Barta's bound for the XY model on a 17-site fragment of the kagome lattice

For 17 spins 1/2, H = Σ (−SᵢˣSⱼˣ − SᵢʸSⱼʸ) over 22 bonds: 1–3, 2–3, 2–4, 3–4, 4–6, 5–7, 5–8, 6–7, 6–9, 7–8, 7–9, 9–10, 9–11, 10–11, 10–13, 11–12, 11–14, 12–14, 13–15, 13–16, 15–16, 16–17. Bound the lowest energy E with total Sᶻ = 1/2, and the step from E to the lowest energy with Sᶻ = 3/2.

Bounds are rounded outwards (lower ones down, upper ones up) unless marked “about”, and the stars' minima are rounded down. Errors and the step's range come from the printed bounds.

Every exchange element is −1/2, though the graph has odd loops, so E ≥ min Hψ/ψ for any ψ > 0 on the 24,310 configurations with 8 spins down. If a counts antiparallel bonds, ψ = 1 has Hψ/ψ = −0.5a. As a is at most 16 and averages 22×2×8×9/(17×16) = 198/17, −8 ≤ E ≤ −5.823.

Take ψ = tᵃ with t = 1.14. Exchanging an antiparallel bond's spins adds −½t^(the change in a) to the diagonal energy. The worst configuration at each a:
a | configurations | down spins of the worst | Hψ/ψ
16 | 500 | {1,2,5,6,9,12,13,16} | −½(8 + 6t⁻¹ + 2t⁻²) ≥ −7.402
15 | 1702 | {1,4,5,6,11,12,13,16} | −½(3t + 8 + 3t⁻¹ + t⁻²) ≥ −7.411
14 | 3071 | {1,2,6,7,9,12,13,16} | −½(4t² + t + 5 + 4t⁻¹) ≥ −7.424
13 | 3978 | {1,2,6,7,9,12,15,16} | −½(t³ + 4t² + t + 5 + 2t⁻¹) ≥ −7.288
12 | 4265 | {1,3,6,7,9,12,15,16} | −½(t³ + 4t² + 2t + 5) ≥ −6.980
11 | 3726 | {1,6,7,9,11,12,15,16} | −½(t⁴ + t³ + 3t² + 2t + 4) ≥ −6.675
10 | 2889 | {1,2,3,5,9,10,11,17} | −½(t⁴ + t³ + 5t² + t + 2) ≥ −6.405
9 | 1994 | {1,4,6,12…16} | −½(t⁴ + 2t³ + 3t² + t + 2) ≥ −5.846
8 | 1165 | {1,3,4,6,9,10,11,17} | −½(2t⁴ + t³ + 3t² + 2t) ≥ −5.520
7 | 626 | {1,6,7,9,10,13,15,16} | −½(2t⁴ + t³ + 4t²) ≥ −5.029
6 | 271 | {2,3,4,5,8,11,12,14} | −½(2t⁴ + t³ + 3t²) ≥ −4.380
5 | 90 | {1,2,3,4,6,9,10,11} | −½(2t⁴ + t³ + 2t²) ≥ −3.730
4 | 26 | {1,2,3,4,11,12,14,17} | −½(2t⁴ + t³ + t²) ≥ −3.080
3 | 4 | {5…9,11,12,14} | −½(t⁴ + 2t³) ≥ −2.327
2 | 3 | {1,2,3,4,13,15,16,17} | −½(2t⁴) ≥ −1.689
So E ≥ −7.424. Raising t worsens the row a = 14, and lowering it a = 15. Numerically, those values of a hold 28% and 29% of the true state's weight.

For comparison, a star of d bonds with Sᶻ = m has its lowest level at −Δ/4 − ½√((d+1)²/4 + (Δ² − 1)m²) if |m| ≤ (d − 1)/2, where Δ = 0 is the zz coupling. Its polarized states, at Δd/4, lie higher. H is half the sum of the stars of 1, 2, 3 and 4 bonds around every site, with the minima −2/4, −½√(1.5² − 1×0.5²), −4/4 and −½√(2.5² − 1×0.5²), so E ≥ ½(−2×0.5 − 6×0.708 − 6×1 − 3×1.225) = −7.4615.

The eigenvector certifies −6.66000 ≤ E ≤ −6.65999. Barta's and Rayleigh's bounds, each optimized, with parameters counted after symmetry and errors relative to that upper end:
  tᵃ (1 parameter): −7.413 (11%) and −6.427 (3.5%)
  a factor per bond and site (17 parameters, 0.2 s): −7.102 (6.6%) and −6.527 (2.0%)
  + pairs at distance 2 (28 parameters, 0.5 s): −6.815 (2.3%) and −6.642 (0.27%)
  + all pairs (56 parameters, 4 s): −6.733 (1.1%) and −6.6587 (0.019%)
Rayleigh's best t is about 1.307, and at its unrounded value Barta's bound is about −8.5.

With 7 spins down, such functions give [−6.551, −6.475]. So by them alone the step lies between −6.551 + 6.6587 = 0.1077 and −6.475 + 6.733 = 0.258. That sector's eigenvector certifies [−6.47647, −6.47646], and the two eigenvectors narrow the difference to [0.18352, 0.18354].